Building a superpotential for the Morse potential, one function at a time

In the continuum in three dimensions, H = −∇² + V(r) (ħ = 1, mass ½), with V(r) = 80(2e^(−2r) − 2e^(−r)). Bound the lowest level E with ℓ = 0 and with ℓ = 1 by factorizing H. Errors are relative to the binding energy.

Bounds are rounded outwards (lower ones down, upper ones up). Errors come from the printed numbers, unless stated otherwise.

For ℓ = 0 and any φ(r), let A = d/dr − 1/r + φ. On reduced radial functions H = A†A + L, where L = V + φ′ + 2φ/r − φ², so E ≥ inf L (Barta), as A†A ≥ 0. If the solution of Au = 0 has a finite norm and energy, it gives the upper bound ⟨L⟩. Maximizing inf L is a convex problem. Of 27 candidate terms, each step adds the one that does best and can be rounded and proved in interval arithmetic, with near ties going to the shorter formula. A few of the others, picked by rank, are compared with it, using unrounded and uncertified optima. The tables give each step's bounds, L at a few radii, and the time to round and prove the lower bound. Errors are measured from the middle of the node count's interval.

1. Alone, r/√(4 + r²) leaves an error of 8.1%. Using r/(4 + r²) instead would make it 1.1 times as large, and using r e^(−0.25r²) instead would make it 1.2 times as large. With φ = 5r/√(4 + r²), L = 15/√(4 + r²) − 25r²/(4 + r²) − 5r²/(4 + r²)^(3/2) − 160e^(−r) + 160e^(−2r) ≥ −36.5, tightest at r ≈ 0.84. Here u = r exp(−5√(4 + r²)).
2. Adding r e^(−4r²) removes 66% of the error. That gain would be 75% as large with r e^(−2r), under 1% with 1/√r and under 1% with a constant. With φ = 4.5r/√(4 + r²) − 6r e^(−4r²), L = 13.5/√(4 + r²) − 20.25r²/(4 + r²) − 4.5r²/(4 + r²)^(3/2) − 160e^(−r) + 160e^(−2r) − 18e^(−4r²) + 48r²e^(−4r²) + 54r²e^(−4r²)/√(4 + r²) − 36r²e^(−8r²) ≥ −34.7, tightest at r ≈ 0.95. Here u = r exp(−4.5√(4 + r²) − 0.75e^(−4r²)).
3. Adding r e^(−r²) removes 56% of the error. That gain would be 97% as large with r e^(−2r), under 1% with 1/√r and under 1% with a constant. With φ = 5.84r/√(4 + r²) − 4.4r e^(−4r²) − 1.37r e^(−r²), φ′ = 23.36/(4 + r²)^(3/2) + 4.4(8r² − 1)e^(−4r²) + 1.37(2r² − 1)e^(−r²) and L ≥ −34.18, tightest at r ≈ 0.46 and 0.91.
4. Adding r/(1 + r²) removes 49% of the error. That gain would be 96% as large with r/√(1 + r²). The term r/√(4 + r²) drops out. With φ = −4.8r e^(−4r²) − 8.1r e^(−r²) + 10.47r/(1 + r²), φ′ = 4.8(8r² − 1)e^(−4r²) + 8.1(2r² − 1)e^(−r²) − 10.47(1 + r)(r − 1)/(1 + r²)² and L ≥ −33.98, tightest at r ≈ 0.51 and 1.3.
5. Adding r/√(0.04 + r²) removes 74% of the error. That gain would be 99.8% as large with r/(0.04 + r²). With φ = −2.8r e^(−4r²) − 9.23r e^(−r²) + 15.9r/(1 + r²) − 2.438r/√(0.04 + r²), φ′ = 2.8(8r² − 1)e^(−4r²) + 9.23(2r² − 1)e^(−r²) − 15.9(1 + r)(r − 1)/(1 + r²)² − 12.19/(1 + 25r²)^(3/2) and L ≥ −33.826, tightest at r ≈ 0.37, 0.80 and 1.3.

A validated node count gives −33.7727 < E < −33.7726.
step | lower | error | upper | error | L(0.2) | L(0.53) | L(0.82) | L(1.1) | L(2) | time
1 | −36.5 | 8.1% | −32.96 | 2.4% | −16.6 | −33.3 | −36.4 | −35.3 | −26.8 | 20 ms
2 | −34.7 | 2.7% | −33.61 | 0.48% | −31.08 | −33.84 | −34.40 | −34.24 | −24.87 | 30 ms
3 | −34.18 | 1.2% | −33.746 | 0.079% | −29.14 | −34.10 | −34.11 | −33.87 | −30.08 | 60 ms
4 | −33.98 | 0.61% | −33.751 | 0.064% | −28.14 | −33.96 | −33.93 | −33.97 | −30.19 | 70 ms
5 | −33.826 | 0.16% | u ∉ L² | – | −33.736 | −33.786 | −33.823 | −33.773 | −28.79 | 0.1 s

Refitting without one term multiplies the final unrounded error by 9.6 (r e^(−4r²)), 27 (r e^(−r²)), 12 (r/(1 + r²)) and 3.9 (r/√(0.04 + r²)). At step 5 the dual optimum (uncertified), the lowest-energy distribution that these terms can't rule out, puts probabilities 0.157, 0.628 and 0.215 at r ≈ 0.369, 0.793 and 1.32. Its ⟨r⟩ ≈ 0.840 and ⟨V⟩ ≈ −37.0 compare with the true 0.836 and −37.0.

For ℓ = 1, L = V + φ′ + 4φ/r − φ².

1. Alone, r/√(4 + r²) leaves an error of 5.1%. Using r/(4 + r²) instead would make it 1.3 times as large, and using r e^(−0.25r²) instead would make it 1.5 times as large. With φ = 5.6r/√(4 + r²), L = 28/√(4 + r²) − 31.36r²/(4 + r²) − 5.6r²/(4 + r²)^(3/2) − 160e^(−r) + 160e^(−2r) ≥ −31.6, tightest at r ≈ 0.92. Here u = r² exp(−5.6√(4 + r²)).
2. Adding r e^(−4r²) removes 51% of the error. That gain would be 45% as large with r e^(−5r). With φ = 5.5r/√(4 + r²) − 4.4r e^(−4r²), L = 27.5/√(4 + r²) − 30.25r²/(4 + r²) − 5.5r²/(4 + r²)^(3/2) − 160e^(−r) + 160e^(−2r) − 22e^(−4r²) + 35.2r²e^(−4r²) + 48.4r²e^(−4r²)/√(4 + r²) − 19.36r²e^(−8r²) ≥ −30.83, tightest at r ≈ 1.0. Here u = r² exp(−5.5√(4 + r²) − 0.55e^(−4r²)).
3. Adding r e^(−r²) removes 9.3% of the error. That gain would be 79% as large with r e^(−2r). With φ = 5.54r/√(4 + r²) − 4r e^(−4r²) − 0.2r e^(−r²), φ′ = 22.16/(4 + r²)^(3/2) + (32r² − 4)e^(−4r²) + 0.2(2r² − 1)e^(−r²) and L ≥ −30.76, tightest at r ≈ 0.98 and ∞.

A validated node count gives −30.0780 < E < −30.0779.
step | lower | error | upper | error | L(0.3) | L(0.67) | L(0.95) | L(1.3) | L(2) | time
1 | −31.6 | 5.1% | −29.89 | 0.62% | −17.6 | −30.1 | −31.5 | −30.0 | −25.5 | 20 ms
2 | −30.83 | 2.5% | −30.007 | 0.24% | −30.33 | −29.81 | −30.77 | −29.78 | −25.10 | 40 ms
3 | −30.76 | 2.3% | −29.997 | 0.27% | −29.91 | −30.08 | −30.74 | −29.61 | −25.19 | 60 ms

These factorizations alone put the excitation energy between 2.99 and 3.82.